Two electrons and a fixed charge of −0.5 in a trap: a two-sided bound from Temple's inequality, and the terms that raise the lower bound

Electrons 1 and 2 move around a fixed centre of charge −0.5. Their distances from it are a and b, and from each other u, and ∇ acts on the coordinates of both. A harmonic trap of frequency 1.5 pulls both towards the centre. E is the ground-state energy. In atomic units
  H = −∇²/2 + V, with V = 1/(2a) + 1/(2b) + 1/u + 9a²/8 + 9b²/8.
The task is to bound E from both sides, without a basis set. Proved bounds are rounded outwards at each step, starting from unrounded values. The window and the final percentages come from the printed energies, and a number after “at most” is rounded up.

Use Hylleraas's coordinates s = a + b, t = a − b and u. Let p = ab, and let c = (a² + b² − u²)/(2ab) be the cosine of the angle at the centre. So V = 1/u + s/(2p) + 9s²/16 + 9t²/16, and the configurations are |t| ≤ u ≤ s. The lowest state is unique and has no nodes, so it is a function of s, t and u that is even in t. With Δ = ∇²,
  |∇s|² = 2, |∇t|² = 2, |∇u|² = 2, ∇s·∇t = 0, ∇s·∇u = s(1 − c)/u, ∇t·∇u = t(1 + c)/u, Δs = 2s/p, Δt = −2t/p, Δu = 4/u.

Let E₁ be the next level among states of this form, or the start of their continuum if there is none. On these states (H − E)(H − E₁) ≥ 0, as no level lies between. For a trial state with mean ⟨H⟩ < E₁ and variance σ² = ⟨H²⟩ − ⟨H⟩², that gives
  ⟨H⟩ − σ²/(E₁ − ⟨H⟩) ≤ E ≤ ⟨H⟩ (Temple's inequality).
E₁ may be replaced by a proved lower bound that is still above ⟨H⟩, but not by a variational estimate, which is too high. So first bound E₁ from below.

Leaving out the nonnegative terms 1/(2a) + 1/(2b) + 1/u can only lower each level. What is left is K = −∇²/2 + 9a²/8 + 9b²/8. This is an oscillator of frequency 1.5 in six dimensions, in which the two lowest states of this symmetry have 0 and 2 quanta. This proves E₁ ≥ 7.5.

So use E₁ ≥ 7.5. Now take ψ = P exp(−S). For any function g,
  H(g exp(−S)) = (Wg + ∇S·∇g − Δg/2) exp(−S), with W = V + ΔS/2 − |∇S|²/2.
The variance is the mean square of Hψ/ψ − ⟨H⟩, the deviation of the local energy. Each round shows how much of it lies in a few regions, but chooses its term by scanning a fixed list of 30 terms for P and 4 for S. A constant in a denominator is tried at two values, and the better is used. Terms are ranked by the lower bound that they give. The best term, one of the next four, the one with the lowest ⟨H⟩ and a few drawn at random are shortlisted and optimized more thoroughly, and the best of them is kept. A large variational calculation, which is no part of the proof, is done first to set the regions and the constants, to measure gains and to judge when to stop.
The tables below are only computed. Those of the shortlists use unrounded values, and leave out near-ties with the best. For each state that is kept, P is optimized again after S is rounded, and ⟨H⟩ and σ² are enclosed by quadrature with rigorous error bounds.

Start with S = 0.29(s² + t²) and P = 1.
Then ⟨H⟩ ≈ 6.7241 and σ² ≤ 0.722. Temple's correction is at most 0.722/0.775 ≤ 0.932, which proves 5.792 ≤ E ≤ 6.725.

Round 1. Of six regions, which may overlap, those with the most variance are:
  region | probability | share of σ² | mean deviation there
  u < 0.8 | 14% | 55% | 1.0
  min(a, b) < 0.4 | 10% | 43% | 1.0
  c > 0.8 | 10% | 41% | 1.0
With S = α(s² + t²), some shortlisted terms for P have these values of ∇S·∇g − Δg/2:
  g = st²: −2s + st²/p + 12αst²
  g = su: s(c − 3)/u − su/p + 2αs³(1 − c)/u + 2αst²(1 + c)/u + 4αsu
With all the parameters optimized again for each shortlisted term:
  term | its coefficient | ⟨H⟩ | σ² | lower bound
  st² in P | −0.030 | 6.7197 | 0.653 | 5.882
  t² in S | 0.095 | 6.7201 | 0.601 | 5.949
  su in P | 0.44 | 6.6613 | 0.116 | 6.523
  u/(3 + u) in P | 2.0 | 6.6704 | 0.302 | 6.306
Keep su in P. Rounded, S = 0.4(s² + t²) and P = 1 + 0.4su.
Then ⟨H⟩ ≈ 6.6598 and σ² ≤ 0.117. Temple's correction is at most 0.117/0.840 ≤ 0.140, which proves 6.519 ≤ E ≤ 6.660.

Round 2. Of six regions, which may overlap, those with the most variance are:
  region | probability | share of σ² | mean deviation there
  u < 0.8 | 8% | 65% | −0.11
  min(a, b) < 0.4 | 9% | 51% | 0.38
  s < 1.2 | 5% | 43% | 0.36
With S = α(s² + t²), some shortlisted terms for P have these values of ∇S·∇g − Δg/2:
  g = st⁴: −12st² + 3st⁴/p + 20αst⁴
  g = s: 4αs − s/p
  g = t²/s: −2/s − 2t²/s³ + 3t²/(sp) + 4αt²/s
With all the parameters optimized again for each shortlisted term:
  term | its coefficient | ⟨H⟩ | σ² | lower bound
  st⁴ in P | −0.0094 | 6.6604 | 0.109 | 6.531
  s in S | −0.24 | 6.6533 | 0.0608 | 6.582
  s in P | 0.47 | 6.6495 | 0.0288 | 6.616
  t²/s in P | −0.11 | 6.6582 | 0.0857 | 6.556
Keep s in P. Rounded, S = 0.41(s² + t²) and P = 1 + 0.5su + 0.5s.
Then ⟨H⟩ ≈ 6.64998 and σ² ≤ 0.0299. Temple's correction is at most 0.0299/0.850 ≤ 0.0352, which proves 6.6147 ≤ E ≤ 6.6500.

Round 3. Of six regions, which may overlap, those with the most variance are:
  region | probability | share of σ² | mean deviation there
  u < 0.8 | 9% | 38% | −0.07
  min(a, b) < 0.4 | 8% | 37% | −0.04
  s < 1.2 | 5% | 42% | −0.24
With S = α(s² + t²), some shortlisted terms for P have these values of ∇S·∇g − Δg/2:
  g = su²: 2s(c − 4) − su²/p + 4αs³(1 − c) + 4αst²(1 + c) + 4αsu²
With all the parameters optimized again for each shortlisted term:
  term | its coefficient | ⟨H⟩ | σ² | lower bound
  u/(1 + u) in P | 0.53 | 6.64767 | 0.0131 | 6.6323
  t²/s in P | −0.027 | 6.64935 | 0.0280 | 6.6164
  su² in P | −0.049 | 6.64854 | 0.0239 | 6.6205
  t² in S | 0.014 | 6.64927 | 0.0270 | 6.6176
Keep u/(1 + u) in P. Rounded, S = 0.396(s² + t²) and P = 1 + 0.4su + 0.6s + 0.5u/(1 + u).
Then ⟨H⟩ ≈ 6.64773 and σ² ≤ 0.0134. Temple's correction is at most 0.0134/0.852 ≤ 0.0158, which proves 6.6319 ≤ E ≤ 6.6478.

Round 4. Of six regions, which may overlap, those with the most variance are:
  region | probability | share of σ² | mean deviation there
  u < 0.8 | 9% | 21% | 0.01
  min(a, b) < 0.4 | 9% | 51% | 0.05
  s < 1.2 | 5% | 25% | −0.14
With S = α(s² + t²), some shortlisted terms for P have these values of ∇S·∇g − Δg/2:
  g = t²u/s: −3t²(1 + c)/(su) − 2u/s − 2t²u/s³ + 3t²u/(sp) + 2αst²(1 − c)/u + 2αt⁴(1 + c)/(su) + 4αt²u/s
  g = u⁴: −20u² + 8αs²u²(1 − c) + 8αt²u²(1 + c)
  g = u³/s: −3u(3 + c)/s − 2u³/s³ + u³/(sp) + 6αsu(1 − c) + 6αt²u(1 + c)/s − 4αu³/s
With all the parameters optimized again for each shortlisted term:
  term | its coefficient | ⟨H⟩ | σ² | lower bound
  t²u/s in P | −0.069 | 6.64710 | 0.00774 | 6.6380
  u⁴ in P | no gain (meaning under about 1% of what is left to gain)
  u³/s in P | −0.022 | 6.64774 | 0.0128 | 6.6327
  t²/(3 + u) in P | −0.35 | 6.64691 | 0.00647 | 6.6393
Keep t²/(3 + u) in P. Rounded, S = 0.39(s² + t²) and P = 1 + 0.33su + 0.5s + 0.6u/(1 + u) − 0.4t²/(3 + u).
Then ⟨H⟩ ≈ 6.646880 and σ² ≤ 0.00659. Temple's correction is at most 0.00659/0.853 ≤ 0.00773, which proves 6.63914 ≤ E ≤ 6.64688.

Round 5. Of six regions, which may overlap, those with the most variance are:
  region | probability | share of σ² | mean deviation there
  u < 0.8 | 10% | 58% | 0.11
  s < 1.2 | 5% | 28% | within ±0.005
  c > 0.8 | 6% | 42% | 0.07
With S = α(s² + t²), some shortlisted terms for P have these values of ∇S·∇g − Δg/2:
  g = u³/s²: −6u(1 + c)/s² − 6u³/s⁴ + 2u³/(s²p) + 6αt²u(1 + c)/s² − 8αu³/s² + 6αu(1 − c)
  g = s³: −6s − 3s³/p + 12αs³
  g = t²/(1 + s): −2/(1 + s) + 2t²/(p(1 + s)) + 8αt²/(1 + s) + st²/(p(1 + s)²) − 4αst²/(1 + s)² − 2t²/(1 + s)³
With all the parameters optimized again for each shortlisted term:
  term | its coefficient | ⟨H⟩ | σ² | lower bound
  u/(5 + s) in P | 2.2 | 6.646541 | 0.00143 | 6.64487
  u³/s² in P | 0.060 | 6.646727 | 0.00455 | 6.64139
  t²u/s in P | no gain
  u/(3 + u) in P | 2.6 | 6.646379 | 6.44×10⁻⁴ | 6.64562
  s³ in P | 0.012 | 6.646894 | 0.00604 | 6.63982
  t²/(1 + s) in P | no gain
Keep u/(3 + u) in P. Rounded, S = 0.38(s² + t²) and P = 1 + 0.215su + 0.47s − 0.38u/(1 + u) − 0.58t²/(3 + u) + 2.66u/(3 + u).
Then ⟨H⟩ ≈ 6.6463786 and σ² ≤ 6.52×10⁻⁴. Temple's correction is at most 6.52×10⁻⁴/0.853 ≤ 7.65×10⁻⁴, which proves 6.645613 ≤ E ≤ 6.646379.

Round 6. Of six regions, which may overlap, those with the most variance are:
  region | probability | share of σ² | mean deviation there
  u < 0.8 | 9% | 15% | 0.003
  min(a, b) < 0.4 | 9% | 40% | −0.017
  c > 0.8 | 6% | 21% | −0.025
With S = α(s² + t²), some shortlisted terms for P have these values of ∇S·∇g − Δg/2:
  g = t²/(5 + s): −2/(5 + s) + 2t²/(p(5 + s)) + 8αt²/(5 + s) + st²/(p(5 + s)²) − 4αst²/(5 + s)² − 2t²/(5 + s)³
  g = t⁴: −12t² + 4t⁴/p + 16αt⁴
  g = t²u/s²: −2t²(1 + 2c)/(s²u) − 2u/s² − 6t²u/s⁴ + 4t²u/(s²p) + 2αt⁴(1 + c)/(s²u) + 2αt²(1 − c)/u
With all the parameters optimized again for each shortlisted term:
  term | its coefficient | ⟨H⟩ | σ² | lower bound
  t²/(5 + s) in P | −0.85 | 6.646358 | 3.37×10⁻⁴ | 6.64596
  t⁴ in P | −0.0061 | 6.646370 | 3.85×10⁻⁴ | 6.64592
  u/(1 + s) in P | no gain
  t²u/s² in P | −0.023 | 6.646358 | 4.64×10⁻⁴ | 6.64581
Keep t²/(5 + s) in P. Rounded, S = 0.38(s² + t²) and P = 1 + 0.21su + 0.47s − 0.42u/(1 + u) − 0.008t²/(3 + u) + 2.73u/(3 + u) − 0.84t²/(5 + s).
Then ⟨H⟩ ≈ 6.6463608 and σ² ≤ 3.48×10⁻⁴. Temple's correction is at most 3.48×10⁻⁴/0.853 ≤ 4.08×10⁻⁴, which proves 6.645952 ≤ E ≤ 6.646361.

Round 7. Of six regions, which may overlap, those with the most variance are:
  region | probability | share of σ² | mean deviation there
  u < 0.8 | 10% | 26% | 0.006
  min(a, b) < 0.4 | 9% | 27% | −0.010
  c > 0.8 | 6% | 23% | −0.002
With S = α(s² + t²), some shortlisted terms for P have these values of ∇S·∇g − Δg/2:
  g = t²u: −2t²(2 + c)/u − 2u + 2t²u/p + 2αs²t²(1 − c)/u + 2αt⁴(1 + c)/u + 8αt²u
  g = u: −2/u + 2αs²(1 − c)/u + 2αt²(1 + c)/u
With all the parameters optimized again for each shortlisted term:
  term | its coefficient | ⟨H⟩ | σ² | lower bound
  s in S | 0.030 | 6.6463496 | 2.69×10⁻⁴ | 6.646035
  st² in P | 0.0070 | 6.6463517 | 2.91×10⁻⁴ | 6.646011
  t²u in P | 0.0083 | 6.6463521 | 3.01×10⁻⁴ | 6.646000
  u in P | 0.18 | 6.6463529 | 2.40×10⁻⁴ | 6.646072
  u³/s in P | 0.012 | 6.6463553 | 2.69×10⁻⁴ | 6.646040
Keep u in P, although s in S gives a lower ⟨H⟩. Rounded, S = 0.38(s² + t²) and P = 1 + 0.197su + 0.473s − 0.22u/(1 + u) + 0.14t²/(3 + u) + 1.73u/(3 + u) − 1.1t²/(5 + s) + 0.18u.
Then ⟨H⟩ ≈ 6.6463571 and σ² ≤ 2.49×10⁻⁴. Temple's correction is at most 2.49×10⁻⁴/0.853 ≤ 2.92×10⁻⁴, which proves 6.646065 ≤ E ≤ 6.646358.

Round 8. Of six regions, which may overlap, those with the most variance are:
  region | probability | share of σ² | mean deviation there
  u < 0.8 | 9% | 25% | within ±0.0005
  min(a, b) < 0.4 | 9% | 32% | −0.012
  c > 0.8 | 6% | 26% | −0.008
With S = α(s² + t²), some shortlisted terms for P have these values of ∇S·∇g − Δg/2:
  g = 1/(5 + s): s/(p(5 + s)²) − 4αs/(5 + s)² − 2/(5 + s)³
With all the parameters optimized again for each shortlisted term:
  term | its coefficient | ⟨H⟩ | σ² | lower bound
  1/(5 + s) in P | −0.97 | 6.6463551 | 2.36×10⁻⁴ | 6.646078
  u in S | 0.048 | 6.6463347 | 1.21×10⁻⁴ | 6.646193
  u/(5 + s) in P | −5.0 | 6.6463351 | 1.52×10⁻⁴ | 6.646157
  t⁴ in P | −0.0026 | 6.6463538 | 2.15×10⁻⁴ | 6.646101
  t² in S | −0.0061 | 6.6463447 | 1.79×10⁻⁴ | 6.646135
  su² in P | −0.0099 | 6.6463384 | 1.49×10⁻⁴ | 6.646163
Keep u in S. Rounded, S = 0.3774(s² + t²) + 0.05u and P = 1 + 0.22su + 0.455s − 0.03u/(1 + u) + 0.33t²/(3 + u) + 0.25u/(3 + u) − 1.46t²/(5 + s) + 0.53u.
Then ⟨H⟩ ≈ 6.6463358 and σ² ≤ 1.24×10⁻⁴. Temple's correction is at most 1.24×10⁻⁴/0.853 ≤ 1.46×10⁻⁴, which proves 6.646189 ≤ E ≤ 6.646336.
Only eight rounds were planned, so stop here.

The window is 1.5×10⁻⁴ wide. The large variational calculation gives E ≈ 6.646327 and E₁ ≤ 9.25 (computed). So 94% of the window lies below E, and a better bound on E₁ could cut Temple's correction by at most 68%.